Power iteration with two-sided bounds for the three-state quantum Potts model on an open chain of three sites

The bonds ⟨ij⟩ are 1–2, 2–3. Each site has one of three colours. A bond with equal colours has energy J, and each change of one site's colour has amplitude −h. Enclose the lowest eigenvalue E₀ for
  (a) J = 6; h = 1
  (b) J = 2; h = 1 on site 2 and 3 elsewhere

Bounds are rounded outwards (lower ones down, upper ones up). Percentages come from the rounded numbers as printed.

(a) No off-diagonal element is positive, so by Perron–Frobenius some ground state is nonnegative and has every symmetry. Up to the site permutation (1 3), and renaming the colours, the amplitudes (with their weights) are ψ₁ on AAA (3), ψ₂ on AAB (12), ψ₃ on ABA (6), ψ₄ on ABC (6). The weight w counts the configurations that share an amplitude. H is symmetric for the squared norm Σ wψ², and ⟨H⟩ = Σ wψ(Hψ)/Σ wψ². On the amplitudes, H acts as
  (Hψ)₁ = 12ψ₁ − 4ψ₂ − 2ψ₃
  (Hψ)₂ = −ψ₁ + 4ψ₂ − ψ₃ − 2ψ₄
  (Hψ)₃ = −ψ₁ − 2ψ₂ − ψ₃ − 2ψ₄
  (Hψ)₄ = −4ψ₂ − 2ψ₃

For any positive ψ, E₀ lies between the least and the greatest ratio Hψ/ψ (Collatz–Wielandt), taken entry by entry. A well-chosen constant minus H amplifies the ground state. Apply 10 − H repeatedly, removing common factors. Each row gives valid bounds, rounded outwards, with the first entry that sets each, and the best are kept:
ψ | Hψ | least ratio | greatest ratio
(1, 1, 1, 1) | (6, 0, −6, −6) | −6.0000 (ψ₃) | 6.0000 (ψ₁)
(2, 5, 8, 8) | (−12, −6, −36, −36) | −6.0000 (ψ₁) | −1.2000 (ψ₂)
(8, 14, 29, 29) | (−18, −39, −123, −114) | −4.2414 (ψ₃) | −2.2500 (ψ₁)
(98, 179, 413, 404) | (−366, −603, −1677, −1542) | −4.0606 (ψ₃) | −3.3687 (ψ₂)
The last ψ has ⟨H⟩ = −9296262/2416014 ≤ −3.8477.

Hence −4.0606 ≤ E₀ ≤ −3.8477, a gap of 5.5% of the trial energy's depth below the best unsymmetrized configuration (at 0). Numerically (uncertified) E₀ ≈ −3.8563, so the lower bound has 96% of the slack.

(b) Now
  (Hψ)₁ = 4ψ₁ − 12ψ₂ − 2ψ₃
  (Hψ)₂ = −3ψ₁ − 2ψ₂ − 3ψ₃ − 4ψ₄
  (Hψ)₃ = −ψ₁ − 6ψ₂ − ψ₃ − 6ψ₄
  (Hψ)₄ = −8ψ₂ − 6ψ₃

Apply 3 − H repeatedly:
ψ | Hψ | least ratio | greatest ratio
(1, 1, 1, 1) | (−10, −12, −14, −14) | −14.0000 (ψ₃) | −10.0000 (ψ₁)
(13, 15, 17, 17) | (−162, −188, −222, −222) | −13.0589 (ψ₃) | −12.4615 (ψ₁)
(201, 233, 273, 273) | (−2538, −2980, −3510, −3502) | −12.8572 (ψ₃) | −12.6268 (ψ₁)
The last ψ has ⟨H⟩ = −21348150/1667019 ≤ −12.8061.

Hence −12.8572 ≤ E₀ ≤ −12.8061, a gap of 0.40% of the trial energy's depth below the best unsymmetrized configuration (at 0). Numerically E₀ ≈ −12.8064, so the lower bound has over 99% of the slack.